Two-electron density-matrix bounds for sextet ReH₂ with H1–Re–H2 at 90°, (9e, 8o)

The model geometry, chosen for the sextet, is C2v, with these bond lengths in Å: each Re–H 1.75. Angle: H1–Re–H2 145°. From there the angle H1–Re–H2 is set to 90°. H is the Coulomb Hamiltonian of 9 electrons in the 8 natural orbitals of a ⁶A₁ CASSCF/def2-TZVP (core potential on Re) solution, with 4 inner orbitals (2 a₁, 1 b₁, 1 b₂) kept full. This finite model is defined by its integrals in double precision, and its lower bounds say nothing about the continuum.

Orbitals (C2v labels; main atomic weights):
1 (b₂): σ(Re–H); H 1s 63%, Re 5d 34%
2 (a₁): σ(Re–H); H 1s 68%, Re 6s 22%
3 (b₂): σ*(Re–H); Re 5d 59%, H 1s 22%, non-valence 19%
4 (a₁), 5 (b₁), 6 (a₂), 7 (a₁): Re 5d
8 (a₁): σ*(Re–H); Re 6s 59%, H 1s 30%

The determinant Φ with occupations |22111110⟩ and unpaired spins up lies at −78.6086 hartree. E is H's lowest sextet eigenvalue, in millihartree (mEh) from there, and −E will be called the correlation energy. How closely does each positivity condition bound E, and what does it forbid?

Energy bounds are rounded outwards (lower ones down, upper ones up). The gaps and percentages that follow come from the printed numbers, and are rounded up where marked ≤ and down where marked ≥.

⟨H⟩ is linear in the one- and two-electron density matrices (the moments), so its minimum under conditions that every state obeys is a lower bound, here certified in interval arithmetic. The minimizing moments are called the optimum. With annihilators a, occupations n = a†a and their total N, ⟨B†B⟩ ≥ 0 for any linear combination B of monomials aa (D), a†a† (Q) or a†a (G). For aaa (T1), the three-electron terms cancel in ⟨B†B + BB†⟩ ≥ 0. With S_z = S = 5/2, the sum rules are ⟨X(N↑ − 7)⟩ = ⟨X(N↓ − 2)⟩ = ⟨XS₊⟩ = 0 for X = 1 or a†a. They fix 21 ↑↑, 14 ↑↓ and 1 ↓↓ electron pairs, and 0, 6 and 15 hole pairs. The 840 distinct moments fill blocks of these sizes.
operators | A₁ | A₂ | B₁ | B₂
D, Q, ΔS_z = 0 | 22 | 12 | 12 | 18
D, Q, ΔS_z = ±1 | 7 | 6 | 6 | 9
G, ΔS_z = 0 | 44 | 24 | 24 | 36
G, ΔS_z = ±1 | 22 | 12 | 12 | 18
T1, ΔS_z = ±1/2 | 58 | 52 | 52 | 62
T1, ΔS_z = ±3/2 | 10 | 15 | 15 | 16

H couples Φ by V = 46 mEh to a function with occupations |21111111⟩ that lies Δ = 427 above it, so those two alone reach about Δ/2 − √(V² + Δ²/4) = −4.9. Full CI (60 ⁶A₁ functions) gives a state Ψ with the leading weights |22111110⟩ 0.974, |21111111⟩ 0.013, |20111112⟩ 0.0043, |02111112⟩ 0.0036, |11211111⟩ 0.0035, |12211101⟩ 0.00059 and occupations 1.988, 1.975, 1.004, 1.000, 1.000, 1.000, 1.000, 0.034. Ψ proves E ≤ −16.5772 and is numerically exact, so a lower bound's gap to that is its own slack. Among cheaper upper bounds, CISD (38 functions) gives −16.5620, with excitations counted by orbital occupations.

In the ladder, Pauli caps each spin orbital at one electron. An eigenvalue is the least value of a condition's mean square over B with coefficients of norm 1, and the last column has those below −10⁻⁵ of the next two conditions, at each optimum.
conditions | E ≥ | gap | gap over −E | seconds | eigenvalues
D | −2320 | 2303.4228 | 13895% | 0.5 | Q −3.3, G −19
D+Pauli | −1164 | 1147.4228 | 6922% | 0.5 | Q −1.0, G −5.2
DQ | −23.80 | 7.2228 | 44% | 0.6 | G −0.030, T1 −0.033
DG | −18.92 | 2.3428 | 14% | 1.1 | Q −0.012, T1 −0.012
DQG | −16.6021 | 0.0249 | 0.15% | 1.2 | T1 −0.00033
DQG+T1 | −16.5773 | 0.0001 | ≤ 0.00061% | 2.0 | –

D alone lets orbital 1 [σ(Re–H)] hold 4.17 electrons, and Pauli closes 50% of the D gap.

The D+Pauli optimum violates Q, for example on orbitals 6, 7 [Re 5d]. For B = a†₆↑a†₇↑, B†B = (1−n₆↑)(1−n₇↑) = 1 − n₆↑ − n₇↑ + n₆↑n₇↑ has the rounded mean 0.000 in Ψ, but −0.939 in that optimum. In all, Q closes 99.4% of the D+Pauli gap. Imposing this inequality alone gives E ≥ −1161, or 0.3% of the gain from Q. All of Q on these 2 orbitals gives E ≥ −1154, or 0.9% of that gain.

The DQ optimum violates G, for example on orbitals 1 [σ(Re–H)] and 5 [Re 5d]. For B = a†₁↑a₅↓, B†B = (1−n₁↑)n₅↓ = n₅↓ − n₁↑n₅↓ has the rounded mean 0.000 in Ψ, but −0.013 in that optimum. In all, G closes 99.7% of the DQ gap. Imposing this inequality alone gives E ≥ −23.71, or 1.3% of the gain from G. All of G on these 2 orbitals gives E ≥ −23.65, or 2.1% of that gain.

The DG optimum violates Q, for example on orbitals 1, 2 [σ(Re–H)] and 8 [σ*(Re–H)]. Take B₁ = a†₈↑a†₈↓, B₂ = a†₂↑a†₂↓ and B₃ = a†₁↑a†₁↓.
rounded mean of | Ψ | DG
B₁†B₁ = (1−n₈↑)(1−n₈↓) = 1 − n₈↑ − n₈↓ + n₈↑n₈↓ | 0.974 | 0.967
B₂†B₂ = (1−n₂↑)(1−n₂↓) = 1 − n₂↑ − n₂↓ + n₂↑n₂↓ | 0.004 | 0.006
B₃†B₃ = (1−n₁↑)(1−n₁↓) = 1 − n₁↑ − n₁↓ + n₁↑n₁↓ | 0.004 | 0.005
B₁†B₂ = a₈↓a₈↑a†₂↑a†₂↓ = a†₂↑a†₂↓a₈↓a₈↑ | −0.064 | −0.081
B₁†B₃ = a₈↓a₈↑a†₁↑a†₁↓ = a†₁↑a†₁↓a₈↓a₈↑ | −0.059 | −0.075
B₂†B₃ = a₂↓a₂↑a†₁↑a†₁↓ = a†₁↑a†₁↓a₂↓a₂↑ | 0.004 | −0.003
For B = B₁ + 4B₂ + 4B₃, the last column gives ⟨B†B⟩ = 0.967 + 16×0.006 + 16×0.005 − 8×0.081 − 8×0.075 − 32×0.003 = −0.201, against 0.246 in Ψ. In all, Q closes 99% of the DG gap. Imposing this 3×3 block alone gives E ≥ −18.195, or 31% of the gain from Q. All of Q on these 3 orbitals gives E ≥ −17.925, or 43% of that gain.

The DQG optimum violates T1, for example on orbitals 1, 2 [σ(Re–H)] and 3, 8 [σ*(Re–H)]. Take B₁ = a₈↓a₈↑a₃↓, B₂ = a₈↓a₃↑a₂↓ and B₃ = a₈↓a₂↓a₁↑ (braces are anticommutators).
rounded mean of | Ψ | DQG
{B₁†, B₁} = n₃↓n₈↑n₈↓ + (1−n₃↓)(1−n₈↑)(1−n₈↓) = 1 − n₃↓ − n₈↑ − n₈↓ + n₃↓n₈↑ + n₃↓n₈↓ + n₈↑n₈↓ | 0.97415 | 0.97418
{B₂†, B₂} = n₂↓n₃↑n₈↓ + (1−n₂↓)(1−n₃↑)(1−n₈↓) | 0.00448 | 0.00432
{B₃†, B₃} = n₁↑n₂↓n₈↓ + (1−n₁↑)(1−n₂↓)(1−n₈↓) | 0.00166 | 0.00150
{B₁†, B₂} = [n₈↓ + (1−n₈↓)]a†₃↓a†₈↑a₃↑a₂↓ = a†₃↓a†₈↑a₃↑a₂↓ | −0.02926 | −0.02913
{B₁†, B₃} = [n₈↓ + (1−n₈↓)]a†₃↓a†₈↑a₂↓a₁↑ = a†₃↓a†₈↑a₂↓a₁↑ | −0.03757 | −0.03744
{B₂†, B₃} = −[n₂↓n₈↓ − (1−n₂↓)(1−n₈↓)]a†₃↑a₁↑ = (1 − n₂↓ − n₈↓)a†₃↑a₁↑ | 0.00201 | 0.00199
For B = B₁ − 6B₂ + 26B₃, the last column gives ⟨B†B + BB†⟩ = 0.97418 + 36×0.00432 + 676×0.00150 + 12×0.02913 − 52×0.03744 − 312×0.00199 = −0.07450, against 0.02795 in Ψ. In all, T1 closes 99.6% of the DQG gap. Imposing this 3×3 block alone gives E ≥ −16.5954, or 27% of the gain from T1. All of T1 on these 4 orbitals gives E ≥ −16.5876, or 58% of that gain.

The optima's moments, here and above, are uncertified. In this selection, n with no arrow counts both spins, and S is an orbital's spin.
rounded mean of | Ψ | DQG+T1 | DQG | DQ
n₁ | 1.988 | 1.988 | 1.988 | 1.968
n₂ | 1.975 | 1.975 | 1.975 | 1.962
n₃ | 1.004 | 1.004 | 1.004 | 1.002
n₄ | 1.000 | 1.000 | 1.000 | 1.004
n₅ | 1.000 | 1.000 | 1.000 | 1.008
n₆ | 1.000 | 1.000 | 1.000 | 1.006
n₇ | 1.000 | 1.000 | 1.000 | 1.007
n₈ | 0.034 | 0.034 | 0.034 | 0.044
a†₈↑a†₈↓a₂↓a₂↑ | −0.064 | −0.064 | −0.064 | −0.092
a†₈↑a†₈↓a₁↓a₁↑ | −0.059 | −0.059 | −0.059 | −0.085
S₅·S₆ | 0.250 | 0.250 | 0.250 | 0.245
S₄·S₆ | 0.250 | 0.250 | 0.250 | 0.247

So −16.5773 ≤ E ≤ −16.5772. CISD provably holds at least 16.5620/16.6021 ≥ 99.7% of the correlation energy by DQG, and 16.5620/16.5773 ≥ 99.9% by DQG+T1.